Weighted clusters for the mixed-field Ising antiferromagnet on the Cairo pentagonal lattice with the diagonals of its pentagons, J = (1, 1, 1, 1, 1), g = 8, h = 2

Spins 1/2 with Pauli matrices X, Y, Z sit on the infinite Cairo pentagonal lattice with the diagonals of its pentagons. Its 2D cell has six sites (A1, A2, B1 to B4), and B3(0,1) is B3 shifted by (0,1) cells. Each cell's 30 bonds form five symmetry classes:
class 1, J₁ = 1: A1–B1, A1–B2, A1–B3(0,1), A1–B4(1,0), A2–B1(−1,0), A2–B2, A2–B3, A2–B4(0,−1) (making a connected net)
class 2, J₂ = 1: B1–B3, B2–B4 (making dimers)
class 3, J₃ = 1: A1–A2, A1–A2(1,0), A1–A2(0,1), A1–A2(1,1) (diagonals, making a connected net)
class 4, J₄ = 1: B1–B2, B1–B2(1,0), B1–B4(1,0), B1–B4(1,−1), B2–B3, B2–B3(0,1), B3–B4(0,−1), B3–B4(1,−1) (diagonals, making a connected net)
class 5, J₅ = 1: A1–B1(0,1), A1–B2(1,0), A1–B3, A1–B4, A2–B1, A2–B2(0,−1), A2–B3(−1,0), A2–B4 (diagonals, making a connected net)
H = Σ J ZᵢZⱼ − h Σ Xᵢ − g Σ Zᵢ counts each bond once, with g = 8 and h = 2. Bound the ground-state energy per site, e.

Bounds are rounded outwards (lower ones down, upper ones up). Gaps and percentages come from the printed numbers.

Let z₁, z₂, z₃, z₄, z₅ be the means of ⟨ZZ⟩ over each class, x(A), x(B) those of ⟨X⟩ over each letter's sites and m(A), m(B) those of ⟨Z⟩ over each letter's sites. Then e = (4/3)z₁ + (1/3)z₂ + (2/3)z₃ + (4/3)z₄ + (4/3)z₅ − (2/3)x(A) − (4/3)x(B) − (8/3)m(A) − (16/3)m(B). A site's X term anticommutes with its half of its bonds plus its Z term, of norm 14 at an A site and 12.5 at a B site. Their squares add, so e ≥ −(1/3)√(2² + 14²) − (2/3)√(2² + 12.5²) ≥ −13.1534.

Any state bounds e from above. These repeat a unit along the given cell vectors, perhaps with commuting or disjoint gates on top, so that interval arithmetic can evaluate them on the infinite lattice.
optimized unit | repeated by | e ≤
six unentangled spins | (1,0) (0,1) | −4.8788
six spins with 30 commuting gates exp(−iθSᶻSᶻ), one a bond, in local axes | (1,0) (0,1) | −4.9029
one 16-site and one 8-site cluster | (2,−2) (1,1) | −4.8928
one 16-site and one 8-site cluster joined by six 4-site gates | (2,−2) (1,1) | −4.9000

For Anderson's cluster bound, spread one cell's total couplings, 8 for z₁, 2 for z₂, 4 for z₃, 8 for z₄, 8 for z₅, −4 for x(A), −8 for x(B), −16 for m(A) and −32 for m(B), over the matching terms in a cluster, to make an operator W. Averaged over its symmetry copies, ⟨W⟩ = 6e in the ground state, so e ≥ λ/6 for its lowest eigenvalue λ. The weights can be tuned, and other terms added with weights that cancel over equivalent places, since neither changes that average. These are five of 35 clusters tried with tuned weights, each the best trade-off of bound and simplicity in its size range, except IV, picked as a weaker contrast:
I, B1 with four of its nine neighbours and two further sites: B1, A1, A2(1,0), B2(1,0), B4(1,0), A1(1,0), A2(1,1)
II, a class-2 bond with six of its ten neighbours: B1, B3, B2, B4(1,−1), A1, A2, A1(0,−1), A2(1,0)
III, B1 with seven of its nine neighbours and two further sites: B1, B3, A1, A2(1,0), B2(1,0), B4(1,0), A2, A1(0,−1), A1(1,0), A2(1,1)
IV, a tetrahedron with seven of its 17 neighbours: A1, A2, B1, B3, A1(0,−1), A2(1,0), B4(1,0), B4(0,−1), B2(1,0), B2(0,−1), B4
V, B1 with its nine neighbours and two further sites: B1, B3, A1, A2(1,0), A2, A1(0,−1), B2, B4(1,−1), B2(1,0), B4(1,0), A1(1,0), A2(1,1)

The table has certified lower bounds on e, with the number of free weights in brackets. The gap is from a row's best bound to the best trial state's energy, relative to that energy's magnitude, 4.9029.
cluster | sites | bonds by class | equal weights | tuned weights | added pair terms | added three-site terms | gap | seconds
I | 7 | 6+1+4+2+4 | −5.0190 | −4.9797 (9) | −4.9705 (29) | −4.9693 (103) | 1.4% | 1
II | 8 | 8+1+4+4+4 | −5.2113 | −4.9677 (4) | −4.9656 (11) | −4.9646 (21) | 1.3% | 0.6
III | 10 | 8+2+7+2+8 | −5.6532 | −4.9467 (19) | −4.9386 (68) | not run | 0.73% | 7
IV | 11 | 8+3+4+4+10 | −5.4888 | −4.9614 (19) | −4.9583 (89) | not run | 1.1% | 19
V | 12 | 12+2+7+6+8 | −5.6605 | −4.9367 (25) | not run | not run | 0.69% | 12
On V, tuned weights close 96% of the gap from −5.6605. The 10 sites of III beat the 11 of IV by 0.0197.

Number the sites of II from 1 to 8. Each row's terms share its weight evenly.
for | terms | equal weight | mean in a ground state of that W | tuned weight
z₁ | 1–5, 1–8, 2–6, 2–7 | 4 | −0.018 | 5.9
z₁ | 3–5, 3–6, 4–7, 4–8 | 4 | 0.643 | 2.1
z₂ | 1–2 | 2 | −0.233 | 2
z₃ | 5–6, 7–8 | 2 | 0.412 | 2.1
z₃ | 5–8, 6–7 | 2 | 0.424 | 1.9
z₄ | 1–3, 1–4, 2–3, 2–4 | 8 | −0.011 | 8
z₅ | 1–6, 1–7, 2–5, 2–8 | 8 | −0.186 | 8
x(A) | 5, 6, 7, 8 | −4 | 0.647 | −4
x(B) | 1, 2 | −4 | 0.864 | −7.8
x(B) | 3, 4 | −4 | 0.313 | −0.2
m(A) | 5, 6, 7, 8 | −16 | 0.680 | −16
m(B) | 1, 2 | −16 | 0.006 | −24.3
m(B) | 3, 4 | −16 | 0.946 | −7.7
Equal weights let m(B) be 0.006 on site 1 but 0.946 on the equivalent site 3. Tuning gives these two terms the weights −12 and −3.9, and both means become 0.797 in a mixture of the tuned W's lowest states. With these rounded weights, interval Cholesky factorization proves W ≥ −29.8074, so e ≥ −4.9679. The table's −4.9677 comes from a separate certificate, with the weights tuned to seven decimals.

That optimum still tells apart operators that the lattice makes equivalent. Added terms equalize the set below, the best of up to four tried, using one of the seven further free weights.
added terms | mean beforehand | weight
Y₅Y₆, Y₇Y₈ | 0.265 | 0.928
Y₅Y₈, Y₆Y₇ | 0.243 | −0.928
The 13 earlier weights are now 5.614, 2.386, 2, 4.077, −0.077, 8, 8, −4, −7.752, −0.248, −16, −24.24, −7.76. With this rounding, W ≥ −29.7953, so e ≥ −4.9659, a gain of 0.002. The table's −4.9656 comes from a separate certificate, with all eleven free weights tuned to seven decimals.

The best lower bound is the table's entry for V with tuned weights, whose certificate isn't printed. So −4.9367 ≤ e ≤ −4.9029, which is 0.0241 to 0.0579 below the unentangled state's −4.8788.
uncertified mean | optimum of cluster V | best trial state | difference × coefficient in e
z₁ | 0.0920 | 0.0661 | −0.0345
z₂ | 0.6534 | 0.7033 | 0.0166
z₃ | −0.4612 | −0.6135 | −0.1015
z₄ | 0.6442 | 0.7019 | 0.0769
z₅ | 0.0804 | 0.0647 | −0.0209
x(A) | 0.7183 | 0.5919 | 0.0843
x(B) | 0.5546 | 0.5303 | 0.0324
m(A) | 0.1459 | 0.0930 | 0.1411
m(B) | 0.8116 | 0.8417 | −0.1605
The last column adds up to 0.0339, which differs from cluster V's gap of 0.0338 owing to rounding.

Retuning cluster III, without added terms, at other values of h gives these bounds, beside some of its uncertified means:
h | e ≥ | x(A) | x(B)
0.5 | −4.3714 | 0.13 | 0.16
1 | −4.4842 | 0.28 | 0.31
1.5 | −4.6735 | 0.50 | 0.45
2.5 | −5.2832 | 0.84 | 0.65
3 | −5.6524 | 0.88 | 0.70
4 | −6.4407 | 0.90 | 0.77
Used as a trial state at another h, the original ground state has energy e + (−(1/3)x(A) − (2/3)x(B))(h − 2), which can't be below that row's bound. Since e ≤ −4.9029, h = 3 gives (1/3)x(A) + (2/3)x(B) ≤ (−5.6524 + 4.9029)/(−1) ≤ 0.750 and h = 1.5 gives (1/3)x(A) + (2/3)x(B) ≥ (−4.6735 + 4.9029)/0.5 ≥ 0.458.